# What squares of pair operators can't prove: one C–N σ and one π bond and one lone pair of the molecule N#COC#N

The molecule C₂N₂O (SMILES N#COC#N, with its heavy atoms numbered from the left). Bond lengths in Å: C4–N5 1.14. We keep 6 electrons in 5 localized RHF/6-31G orbitals, and freeze the other 28. Filled in the mean field: 1 = σ(C4–N5), 2 = sp(N5), 3 = π(C4–N5). Empty: 4 = π*(C4–N5), 5 = σ*(C4–N5).

H = Σ h_pq E_pq + ½ Σ (pq|rs) (E_pq E_rs − δ_qr E_ps), where E_pq = a†_p↑ a_q↑ + a†_p↓ a_q↓. It is defined by these rounded integrals, in millihartree, with h_pq = h_qp and (pq|rs) = (qp|rs) = (rs|pq). Any others are zero.
h11 = −4265, h22 = −3372, h33 = −3151, h44 = −2698, h55 = −2434, h12 = −130, h15 = 343, h25 = 79, h34 = 382
(11|11) = 850, (11|22) = 507, (11|33) = 599, (11|44) = 579, (11|55) = 767, (22|22) = 767, (22|33) = 494, (22|44) = 493, (22|55) = 540, (33|33) = 535, (33|44) = 528, (33|55) = 580, (44|44) = 550, (44|55) = 583, (55|55) = 749
(12|12) = 17, (13|13) = 83, (14|14) = 32, (15|15) = 153, (23|23) = 46, (24|24) = 57, (25|25) = 36, (34|34) = 157, (35|35) = 35, (45|45) = 48
(11|12) = −33, (11|15) = −47, (11|25) = −59, (11|34) = −26, (22|12) = 25, (22|15) = −114, (22|25) = 55, (22|34) = −171, (33|12) = −2, (33|15) = −32, (33|25) = −31, (33|34) = −36, (44|12) = −7, (44|15) = −17, (44|25) = −30, (44|34) = −13, (55|12) = −24, (55|15) = −54, (55|25) = −41, (55|34) = −34
(12|15) = −30, (12|25) = 4, (12|34) = −35, (13|14) = −1, (13|23) = 24, (13|24) = −42, (13|45) = 58, (14|23) = −22, (14|24) = 12, (14|35) = 32, (14|45) = 1, (15|25) = −24, (15|34) = 118, (23|24) = −48, (23|35) = −16, (23|45) = 13, (24|35) = 7, (24|45) = −27, (25|34) = −28, (35|45) = 1

Proved bounds are rounded outwards, and gaps and percentages come from the printed numbers. Means, estimates and other approximate numbers below are rounded one at a time, so a list of them can miss its exact total in the last digit, and one that shows as zero may just be small.

A lower bound L on the lowest energy E of 6 electrons is proved by writing H − L as a sum of squares |A|² = A†A, plus terms that vanish for 6 electrons. Suppose that each A is a linear combination of annihilators and products of two annihilators, or is the adjoint of one. These are the D and Q conditions on the two-electron density matrix. How high can L be? It can't exceed the mean of H under any linear rule for taking means that gives 1 the mean 1, those vanishing terms the mean 0, and each such square a nonnegative mean, even if no state has those means. The aim is to build such a rule by hand, with as low an energy as possible, and then to find a square of another type that rules it out.

## How pairs couple

The mean-field determinant Φ = |22200⟩ has the energy −2·4265 − 2·3372 − 2·3151 + 850 + 767 + 535 + 4·507 + 4·599 + 4·494 − 2·17 − 2·83 − 2·46 = −13316. Let P_pp = a_p↓ a_p↑ and P_pq = a_q↓ a_p↑ + a_p↓ a_q↑ remove singlet pairs, and let R_pq = (√2 a_q↑ a_p↑, a_q↓ a_p↑ + a_q↑ a_p↓, √2 a_q↓ a_p↓) remove a triplet pair. Write P12 for P_pq with p = 1 and q = 2, and so on. Each of these operators with p ≠ q is √2 times a normalized one.

H moves a normalized pair from the filled orbitals i, j to the empty orbitals a, b with the amplitude (ia|jb) + (ib|ja) for a singlet and (ia|jb) − (ib|ja) for a triplet, except that each doubly occupied orbital brings a factor 1/√2. Where that factor occurs once, we use 0.7, which keeps the numbers rational and just shrinks that excitation by 1%.

| singlet from | to 44 | to 45 | to 55 |
| --- | --- | --- | --- |
| 11 | 32 | 0 | 153 |
| 12 | 16.8 | 0 | −33.6 |
| 13 | 0 | 150 | 0 |
| 22 | 57 | 0 | 36 |
| 23 | 0 | −21 | 0 |
| 33 | 157 | 0 | 35 |

| triplet from | to 45 |
| --- | --- |
| 12 | 0 |
| 13 | −86 |
| 23 | 35 |

## A density matrix that no state has

In a real state, each excitation with the amplitude t has to be paid for with a probability t² of being excited. But pair operators can't tell whether several excitations share the same probability. Choose some filled orbitals and as many empty ones, and let Ω be Φ with all the electrons of the first moved into the second. Match the pairs in the first set one-to-one with those in the second, singlets with singlets and triplets with triplets, and let χ be the sum of those pair excitations of Φ, each with the sign that lowers the energy. Then take means with
ρ = (|Φ⟩⟨Φ| + t |χ⟩⟨Φ| + t |Φ⟩⟨χ| + t² |Ω⟩⟨Ω|)/(1 + t²).
With two or more orbitals in each set, this isn't a positive operator. But if A removes two electrons, with the vectors of coefficients x on the chosen filled pairs and y on the chosen empty ones, then |AΦ| ≥ |x|, |AΩ| ≥ |y| and |⟨Aχ|AΦ⟩| ≤ |x||y|. So the mean of |A|² is at least (|x| − t|y|)²/(1 + t²) ≥ 0. The same holds if A adds two, with x and y exchanged, and operators that add or remove one electron don't see χ at all. With v = −⟨χ|H|Φ⟩, which is the sum of the sizes of the matched amplitudes with each triplet counted three times, and Δ for the energy of Ω above Φ, the mean of H lies (2tv − t²Δ)/(1 + t²) below that in Φ. The best t makes this √(Δ²/4 + v²) − Δ/2. Of the choices that empty just one orbital, the table has only the main ones.

| emptied | filled | v for the best matching | Δ | lowering |
| --- | --- | --- | --- | --- |
| 3 | 4 | 157 | 917 | 26.1 |
| 12 | 45 | 153 + 57 = 210 | 4868 | 9.0 |
| 13 | 45 | 153 + 150 + 157 + 3·86 = 718 | 4556 | 110.5 |
| 23 | 45 | 36 + 21 + 157 + 3·35 = 319 | 3921 | 25.8 |

The best choice has Ω = |02022⟩ and
χ = (−P55†P11 − 0.5 P45†P13 − P44†P33 + 0.5 R45†·R13) Φ.
The best t is the unrounded lowering divided by v, so take t = 0.15. The mean of H is then −13316 − 112.89/1.0225 ≤ −13426.4, and no proof from these squares can give a higher L.

For comparison, diagonalizing gives E ≈ −13367.1, and solving the semidefinite program shows that the best such proof gives L ≈ −13448.2 (both computed, not proved). So the true correlation energy is about 51.1, these squares allow 132.2, and ρ accounts for 73% of the difference.

## Looking for a square that it makes negative

The flaw in ρ is that one rare event, Ω, supports many excitations at once. An operator that undoes one electron's excitation can see that, because it meets every pair excitation that this electron is part of. So try squares of A + Σ c B, where A is E_ia, or the spin vector S_ia = ½ a_i† σ a_a with σ the Pauli matrices, and each B is an excitation E_bj or S_bj. Here i and j are among the orbitals that Ω empties, and a and b among those that it fills. Leaving out the factor 1/(1 + t²), the mean of |E_ia|² is 2t², from Ω, that of |E_bj|² is 2, from Φ, and that of E_ia†E_bj is t m, where m = ⟨χ|E_ai E_bj|Φ⟩. Different B have no cross terms. The best coefficients are therefore c = −t m/2, and leave (2 − Σ m²/2) t². For spin vectors, with m = ⟨χ|S_ai·S_bj|Φ⟩, each 2 becomes 1.5.

| A | m | lowest mean, divided by t² |
| --- | --- | --- |
| E15 | −2 with E51, −4 with E43 | −8.00 |
| E34 | −4 with E51, −2 with E43 | −8.00 |

The lowest mean is exactly zero for the other choices of A, which are E14, E35, S14, S15, S34 and S35.

So ρ fails the G condition. Take the square |E15 + 0.15 E51 + 0.3 E43|². Its values in Φ, between Φ and χ, and in Ω are 0.225, −1.5 and 2, so its mean is
(0.225 − 3 t + 2 t²)/(1 + t²) ≈ −0.18.
A square can't have a negative mean in any state, so no state, pure or mixed, has the one- and two-electron density matrices of ρ.

## What such squares add to the proof

A square can raise L only if it is negative under every rule that reaches L, and it stays useful in a tight proof only if it is nearly zero in the true ground state. These can pull apart, so beside each of the most negative ones, up to five in all, try the same operators with the coefficients that make it smallest in the ground state. The last column is the rise in the best L when that one square is allowed too (computed, not proved).

| operator to square | mean with ρ | mean in the ground state | rise in L |
| --- | --- | --- | --- |
| E15 + 0.15 E51 + 0.3 E43 | −0.176 | 0.131 | 16.8 |
| E15 + 0.04 E51 + 0.07 E43 | −0.049 | 0.000 | 18.8 |
| E34 + 0.3 E51 + 0.15 E43 | −0.176 | 0.113 | 16.0 |
| E34 + 0.07 E51 + 0.15 E43 | −0.073 | 0.003 | 14.6 |

## Result

It is proved that squares of pair operators alone can't give a bound above −13426.4 for this Hamiltonian, which is about 59 millihartree below the computed E. With all the squares in the last table they would give about −13414.9, and with every square of a one-electron operator (the full G condition) about −13369.0.

# The same method for 6 electrons in 5 orbitals of the cation CO[SH+]C with its O–S bond stretched to 1.85 Å

The cation C₂H₇OS⁺ (SMILES CO[SH+]C, with its heavy atoms numbered from the left), with its O–S bond stretched from 1.60 to 1.85 Å. Bond lengths in Å: S–H8 1.39. We keep 6 electrons in 5 localized RHF/6-31G* orbitals, and freeze the other 36. Filled in the mean field: 1 = σ(S–H8), 2 = sp(S), 3 = σ(O–S). Empty: 4 = σ*(O–S), 5 = σ*(S–H8).

H = Σ h_pq E_pq + ½ Σ (pq|rs) (E_pq E_rs − δ_qr E_ps), where E_pq = a†_p↑ a_q↑ + a†_p↓ a_q↓. It is defined by these rounded integrals, in units of 10 millihartree, with h_pq = h_qp and (pq|rs) = (qp|rs) = (rs|pq). Any others are zero.
h11 = −300, h22 = −295, h33 = −287, h44 = −233, h55 = −222, h12 = −20, h13 = −9, h14 = 4, h15 = −24, h23 = −15, h24 = 7, h25 = −7, h34 = 22, h35 = −3, h45 = 1
(11|11) = 64, (11|22) = 38, (11|33) = 33, (11|44) = 34, (11|55) = 54, (22|22) = 61, (22|33) = 36, (22|44) = 38, (22|55) = 38, (33|33) = 61, (33|44) = 53, (33|55) = 32, (44|44) = 52, (44|55) = 32, (55|55) = 53
(12|12) = 2, (13|13) = 1, (14|14) = 2, (15|15) = 13, (23|23) = 2, (24|24) = 4, (25|25) = 4, (34|34) = 16, (35|35) = 1, (45|45) = 1
(11|12) = 3, (11|14) = −1, (11|15) = −3, (11|24) = 1, (11|25) = 6, (11|34) = −7, (11|35) = 2, (11|45) = −1, (22|12) = 1, (22|14) = 1, (22|15) = 9, (22|25) = −1, (22|34) = −10, (22|35) = −1, (22|45) = 2, (33|13) = 2, (33|14) = −2, (33|15) = 6, (33|23) = 3, (33|24) = −5, (33|34) = 8, (33|45) = −2, (44|12) = 1, (44|13) = 1, (44|14) = −1, (44|15) = 6, (44|23) = 2, (44|24) = −3, (44|34) = 8, (44|35) = −1, (44|45) = −1, (55|12) = 1, (55|15) = −6, (55|25) = 4, (55|34) = −6, (55|35) = 2
(12|15) = 1, (12|24) = 1, (12|25) = 2, (12|34) = −1, (13|14) = −1, (13|15) = 1, (13|23) = 1, (13|24) = −1, (13|35) = 1, (13|45) = −1, (14|23) = −1, (14|24) = 1, (14|35) = −1, (14|45) = 1, (15|25) = −1, (15|34) = −2, (15|35) = −1, (23|24) = −3, (23|25) = −1, (23|34) = −1, (24|25) = 1, (24|34) = −1, (24|45) = 1, (25|35) = 1, (34|35) = −1, (34|45) = −1, (35|45) = −1

A lower bound L on the lowest energy E of 6 electrons is proved by writing H − L as a sum of squares |A|² = A†A, plus terms that vanish for 6 electrons. Suppose that each A is a linear combination of annihilators and products of two annihilators, or is the adjoint of one.

## How pairs couple

The mean-field determinant Φ = |22200⟩ has the energy −2·300 − 2·295 − 2·287 + 64 + 61 + 61 + 4·38 + 4·33 + 4·36 − 2·2 − 2·1 − 2·2 = −1160.

| singlet from | to 44 | to 45 | to 55 |
| --- | --- | --- | --- |
| 11 | 2 | 0 | 13 |
| 12 | 1.4 | 0 | −1.4 |
| 13 | 0 | −3 | −1.4 |
| 22 | 4 | 1.4 | 4 |
| 23 | −1.4 | 0 | 1.4 |
| 33 | 16 | −1.4 | 1 |

| triplet from | to 45 |
| --- | --- |
| 12 | 0 |
| 13 | 1 |
| 23 | 0 |

## A density matrix that no state has

Of the choices that empty just one orbital, the table has only the main ones.

| emptied | filled | v for the best matching | Δ | lowering |
| --- | --- | --- | --- | --- |
| 1 | 5 | 13 | 137 | 1.22 |
| 3 | 4 | 16 | 105 | 2.38 |
| 12 | 45 | 13 + 4 = 17 | 274 | 1.05 |
| 13 | 45 | 13 + 3 + 16 + 3·1 = 35 | 240 | 5.00 |
| 23 | 45 | 4 + 16 = 20 | 267 | 1.49 |

The best choice has Ω = |02022⟩ and
χ = (−P55†P11 + 0.5 P45†P13 − P44†P33 − 0.5 R45†·R13) Φ.
The best t is the unrounded lowering divided by v, so take t = 0.14. The mean of H is then −1160 − 5.096/1.0196 ≤ −1164.99, and no proof from these squares can give a higher L.

For comparison, diagonalizing gives E ≈ −1164.51, and solving the semidefinite program shows that the best such proof gives L ≈ −1167.49 (both computed, not proved). So the true correlation energy is about 4.51, these squares allow 7.49, and ρ accounts for 16% of the difference.

## Looking for a square that it makes negative

| A | m | lowest mean, divided by t² |
| --- | --- | --- |
| E15 | −2 with E51, 4 with E43 | −8.00 |
| E34 | 4 with E51, −2 with E43 | −8.00 |

The lowest mean is exactly zero for the other choices of A, which are E14, E35, S14, S15, S34 and S35.

So ρ fails the G condition. Take the square |E15 + 0.14 E51 − 0.28 E43|². Its values in Φ, between Φ and χ, and in Ω are 0.196, −1.4 and 2, so its mean is
(0.196 − 2.8 t + 2 t²)/(1 + t²) ≈ −0.15.
A square can't have a negative mean in any state, so no state, pure or mixed, has the one- and two-electron density matrices of ρ.

## What such squares add to the proof

The last column is the rise in the best L when that one square is allowed too (computed, not proved).

| operator to square | mean with ρ | mean in the ground state | rise in L |
| --- | --- | --- | --- |
| E15 + 0.14 E51 − 0.28 E43 | −0.154 | 0.140 | 0.01 |
| E15 + 0.1 E51 − 0.02 E43 | −0.018 | 0.001 | 0.77 |
| E34 − 0.28 E51 + 0.14 E43 | −0.154 | 0.140 | 0.01 |
| E34 − 0.02 E51 + 0.15 E43 | −0.021 | 0.002 | 1.09 |

## Result

It is proved that squares of pair operators alone can't give a bound above −1164.99 for this Hamiltonian, which is about 4.8 millihartree below the computed E. With all the squares in the last table they would give about −1165.95, and with every square of a one-electron operator (the full G condition) about −1164.70.

# The same method for 6 electrons in 5 orbitals of the cation CO[SH+]C with its O–S bond stretched to 2.60 Å

The cation C₂H₇OS⁺ (SMILES CO[SH+]C, with its heavy atoms numbered from the left), with its O–S bond stretched from 1.60 to 2.60 Å. Bond lengths in Å: S–H8 1.38. We keep 6 electrons in 5 localized RHF/6-31G* orbitals, and freeze the other 36. Filled in the mean field: 1 = σ(S–H8), 2 = sp(S), 3 = σ(O–S). Empty: 4 = σ*(O–S), 5 = σ*(S–H8).

H = Σ h_pq E_pq + ½ Σ (pq|rs) (E_pq E_rs − δ_qr E_ps), where E_pq = a†_p↑ a_q↑ + a†_p↓ a_q↓. It is defined by these rounded integrals, in units of 10 millihartree, with h_pq = h_qp and (pq|rs) = (qp|rs) = (rs|pq). Any others are zero.
h11 = −291, h22 = −291, h33 = −242, h44 = −187, h55 = −217, h12 = −20, h13 = −10, h14 = −2, h15 = −22, h23 = −12, h24 = 3, h25 = −8, h34 = 40, h35 = −3
(11|11) = 62, (11|22) = 38, (11|33) = 33, (11|44) = 25, (11|55) = 54, (22|22) = 60, (22|33) = 37, (22|44) = 28, (22|55) = 38, (33|33) = 42, (33|44) = 39, (33|55) = 32, (44|44) = 53, (44|55) = 24, (55|55) = 53
(12|12) = 2, (13|13) = 2, (14|14) = 1, (15|15) = 14, (23|23) = 5, (24|24) = 2, (25|25) = 4, (34|34) = 15, (35|35) = 1, (45|45) = 1
(11|12) = 4, (11|13) = 2, (11|14) = 1, (11|15) = −3, (11|24) = 1, (11|25) = 6, (11|34) = −9, (11|35) = 1, (11|45) = −1, (22|12) = 1, (22|14) = 1, (22|15) = 9, (22|23) = −1, (22|25) = −2, (22|34) = −12, (22|35) = −1, (22|45) = 1, (33|12) = 1, (33|13) = 1, (33|14) = −1, (33|15) = 6, (33|23) = 4, (33|24) = −2, (33|34) = −2, (33|35) = 1, (44|14) = −2, (44|15) = 3, (44|23) = 2, (44|24) = −2, (44|34) = 13, (55|12) = 2, (55|13) = 2, (55|14) = 1, (55|15) = −6, (55|25) = 4, (55|34) = −9, (55|35) = 1
(12|15) = 1, (12|23) = −1, (12|24) = 1, (12|25) = 3, (12|34) = −1, (13|14) = −1, (13|23) = 1, (13|24) = −1, (13|34) = −1, (13|35) = 1, (13|45) = −1, (14|23) = −1, (14|24) = 1, (14|34) = −1, (14|35) = −1, (14|45) = 1, (15|25) = −1, (15|34) = −3, (23|24) = −3, (23|25) = −1, (23|35) = 1, (23|45) = −1, (24|25) = 1, (24|35) = −1, (35|45) = −1

A lower bound L on the lowest energy E of 6 electrons is proved by writing H − L as a sum of squares |A|² = A†A, plus terms that vanish for 6 electrons. Suppose that each A is a linear combination of annihilators and products of two annihilators, or is the adjoint of one.

## How pairs couple

The mean-field determinant Φ = |22200⟩ has the energy −2·291 − 2·291 − 2·242 + 62 + 60 + 42 + 4·38 + 4·33 + 4·37 − 2·2 − 2·2 − 2·5 = −1070.

| singlet from | to 44 | to 45 | to 55 |
| --- | --- | --- | --- |
| 11 | 1 | 0 | 14 |
| 12 | 1.4 | 0 | −1.4 |
| 13 | −1.4 | −4 | 0 |
| 22 | 2 | 1.4 | 4 |
| 23 | 0 | −1 | 0 |
| 33 | 15 | 0 | 1 |

| triplet from | to 45 |
| --- | --- |
| 12 | 0 |
| 13 | 2 |
| 23 | −1 |

## A density matrix that no state has

Of the choices that empty just one orbital, the table has only the main ones.

| emptied | filled | v for the best matching | Δ | lowering |
| --- | --- | --- | --- | --- |
| 1 | 5 | 14 | 133 | 1.46 |
| 3 | 4 | 15 | 61 | 3.49 |
| 12 | 45 | 14 + 1.4 + 1.4 = 16.8 | 272 | 1.03 |
| 13 | 45 | 14 + 4 + 15 + 3·2 = 39 | 192 | 7.62 |
| 23 | 45 | 4 + 1 + 15 + 3·1 = 23 | 228 | 2.30 |

The best choice has Ω = |02022⟩ and
χ = (−P55†P11 + 0.5 P45†P13 − P44†P33 − 0.5 R45†·R13) Φ.
The best t is the unrounded lowering divided by v, so take t = 0.2. The mean of H is then −1070 − 7.92/1.04 ≤ −1077.61, and no proof from these squares can give a higher L.

For comparison, diagonalizing gives E ≈ −1076.70, and solving the semidefinite program shows that the best such proof gives L ≈ −1080.57 (both computed, not proved). So the true correlation energy is about 6.70, these squares allow 10.57, and ρ accounts for 24% of the difference.

## Looking for a square that it makes negative

| A | m | lowest mean, divided by t² |
| --- | --- | --- |
| E15 | −2 with E51, 4 with E43 | −8.00 |
| E34 | 4 with E51, −2 with E43 | −8.00 |

The lowest mean is exactly zero for the other choices of A, which are E14, E35, S14, S15, S34 and S35.

So ρ fails the G condition. Take the square |E15 + 0.2 E51 − 0.4 E43|². Its values in Φ, between Φ and χ, and in Ω are 0.4, −2 and 2, so its mean is
(0.4 − 4 t + 2 t²)/(1 + t²) ≈ −0.31.
A square can't have a negative mean in any state, so no state, pure or mixed, has the one- and two-electron density matrices of ρ.

## What such squares add to the proof

The last column is the rise in the best L when that one square is allowed too (computed, not proved).

| operator to square | mean with ρ | mean in the ground state | rise in L |
| --- | --- | --- | --- |
| E15 + 0.2 E51 − 0.4 E43 | −0.308 | 0.273 | 0.30 |
| E15 + 0.11 E51 − 0.03 E43 | −0.029 | 0.002 | 0.50 |
| E34 − 0.4 E51 + 0.2 E43 | −0.308 | 0.349 | 0.05 |
| E34 − 0.02 E51 + 0.29 E43 | −0.014 | 0.058 | 0.00 |

## Result

It is proved that squares of pair operators alone can't give a bound above −1077.61 for this Hamiltonian, which is about 9.1 millihartree below the computed E. With all the squares in the last table they would give about −1079.68, and with every square of a one-electron operator (the full G condition) about −1076.90.